Bounds on ground-state correlations in the ionic t–V model on the two-leg ladder with flux π at n = 1/2

Spinless fermions move on an infinite one-dimensional lattice with sites A, B, C and D in each cell. Each cell's bonds, with the far end's cell offset in brackets, are of two types:
  α: A–C, C–A(1), with t = 1; B–D, D–B(1), with t = −1
  β (rungs): A–B, C–D, with t = 1
Each site has three bonds.

  H = Σ_bonds [−t T_ij + V q_i q_j] + Σ_sites ε q_i,

with T_ij = c†_i c_j + h.c. and q_i = n_i − ½. Here V = 1; ε = −0.5 on A and D; ε = 0.5 on B and C. There are n = 1/2 fermions per site, or 2 per cell, and e is the ground-state energy per site. What can be proved about ⟨q(A0)⟩ and ⟨q(A0) q(C0)⟩ and about other local means, in any ground state averaged over the translations and point symmetries of H? Sites are named by position, so B1 is site B of cell 1.

Bounds and proved ranges are rounded outwards (lower ends down, upper ends up). Percentages and ratios come from the printed numbers.

Averaging also over the particle–hole symmetry changes none of the means bounded here. The state's expectation values (moments) have the given density, and obey four more kinds of constraint. Minimizing and maximizing a mean over all symmetric moments that do so is a semidefinite program, whose dual certifies the range. Symmetries may change signs of c, so within a type a hopping on a bond of opposite t counts with a minus sign.

Positivity: ⟨O†O⟩ ≥ 0 for every O on one bond, and for all linear combinations of the following. Operators are taken from windows: those of radius 0 to 7, counted in bonds, around the site B0 hold 1, 4, 8, 12, 16, 20, 24 and 28 sites. The largest supplies c_i. That of radius 6 supplies n_i; c†_i c_j; c_i c_j; q_i c_j. Here a pair i, j is a bond. Adjoints are included. Positivity is also imposed for all O on the sites A0 B0 C0 D0 A1 B1. These involve 474 moments and give e ≥ −1.05199.

Energy: a ground state lies below every trial state. Uncorrelated sites, filled at random so as to minimize just the on-site terms, have energy −0.625. A Hartree–Fock state with about equal densities on equivalent sites gives e ≤ −1.04291. A matrix-product state of bond dimension 16 gives e ≤ −1.04959. So the moments' energy is held below −1.04959.

Stationarity: ⟨[H, O]⟩ = 0 for every number-conserving O. A search among O of low degree gave 22 independent equations with no new moments, raising the bound to −1.05193. Examples follow.
O = c†_i c_j − h.c., with i = B0, j = A0, gives after merging equivalent terms
  −2⟨q(A0)⟩ + 2⟨q(B0)⟩ + ⟨T(A0,B0)⟩ − 2⟨q(C0) T(A0,B0)⟩ + 2⟨q(D0) T(A0,B0)⟩ = 0.
From the best trial state's unrounded means these terms are about −0.52, −0.52, 0.54, 0.25 and 0.25, which cancel to two decimals. Without stationarity, the moments found at the lowest and highest ⟨q(A0)⟩ make it 0.14 and −0.13.
O = c†_i c_j − h.c., with i = C1, j = A1, gives after merging equivalent terms
  −2⟨q(A1)⟩ + 2⟨q(B1)⟩ + ⟨T(A1,C1)⟩ − ⟨T(A1,A2)⟩ + ⟨T(C0,C1)⟩ − ⟨q(B1) T(A1,C1)⟩ + ⟨q(D1) T(A1,C1)⟩ + ⟨q(A1) T(C1,A2)⟩ − ⟨q(C0) T(A1,C1)⟩ = 0.
From the best trial state's unrounded means these terms are about −0.52250, −0.52250, 0.44605, 0.06506, 0.06506, 0.10841, 0.10841, 0.12600 and 0.12600, with sum −0.00001. Without stationarity, the moments found at the lowest and highest ⟨q(A0)⟩ make it 0.11 and −0.12.

Stability: the state is a ground state of H − μN for some chemical potential μ, so ⟨O†[H − μN, O]⟩ ≥ 0. This is imposed for linear combinations of one-site operators from the window of radius 6. Particle–hole symmetry allows μ = 0, so they may add or remove particles. For Hermitian O it is the sum rule ⟨[O, [H, O]]⟩ ≥ 0:
  O = q(A0) gives ⟨T(A0,B0)⟩ + 2⟨T(A0,C0)⟩ ≥ 0.

The table has the proved ranges as constraints are added, and then as some are weakened again.
constraints | ⟨q(A0)⟩ | ⟨q(A0) q(C0)⟩ | seconds
single bonds and energy | −0.4056 to 0.4785 | −0.2500 to 0.0289 | <0.1
positivity and energy | 0.2163 to 0.2928 | −0.1470 to −0.1173 | 4
+ stationarity | 0.2500 to 0.2652 | −0.1356 to −0.1276 | 4
+ stability | 0.2500 to 0.2652 | −0.1356 to −0.1276 | 4
all four, with the mean-field ceiling −1.04291 | 0.2388 to 0.2713 | −0.1382 to −0.1235 | 4
no energy ceiling | 0.0534 to 0.2740 | −0.1926 to −0.1102 | 4
no energy ceiling and no stability | −0.1841 to 0.2758 | −0.2275 to 0.2500 | 3
For ⟨q(A0)⟩, stationarity narrows the range by 80%. With no ceiling it is 15 times as wide, and there stability cuts 52% of the range. For ⟨q(A0) q(C0)⟩, stationarity narrows the range by 73%. With no ceiling it is 10 times as wide, and there stability cuts 83% of the range.

With all constraints, the proved ranges are these, beside uncertified values.
mean | bonds apart | proved range | best trial state | mean field
⟨q(A0)⟩ | 0 | 0.2500 to 0.2652 | 0.2612 | 0.2760
⟨T(A0,C0)⟩ | 1 | 0.442 to 0.454 | 0.446 | 0.444
⟨T(A0,B0)⟩ | 1 | 0.522 to 0.542 | 0.536 | 0.525
⟨q(A0) q(C0)⟩ | 1 | −0.1356 to −0.1276 | −0.1294 | −0.1255
⟨q(A0) q(B0)⟩ | 1 | −0.1539 to −0.1469 | −0.1513 | −0.1451

The ranges prove, for instance, ⟨T(A0,B0)⟩ > ⟨T(A0,C0)⟩ and ⟨q(A0) q(C0)⟩ > ⟨q(A0) q(B0)⟩. They exclude the mean-field value of ⟨q(A0)⟩, ⟨q(A0) q(C0)⟩ and ⟨q(A0) q(B0)⟩. The energy itself is known to 0.55% of the 0.42459 gained over the uncorrelated sites: −1.05193 ≤ e ≤ −1.04959.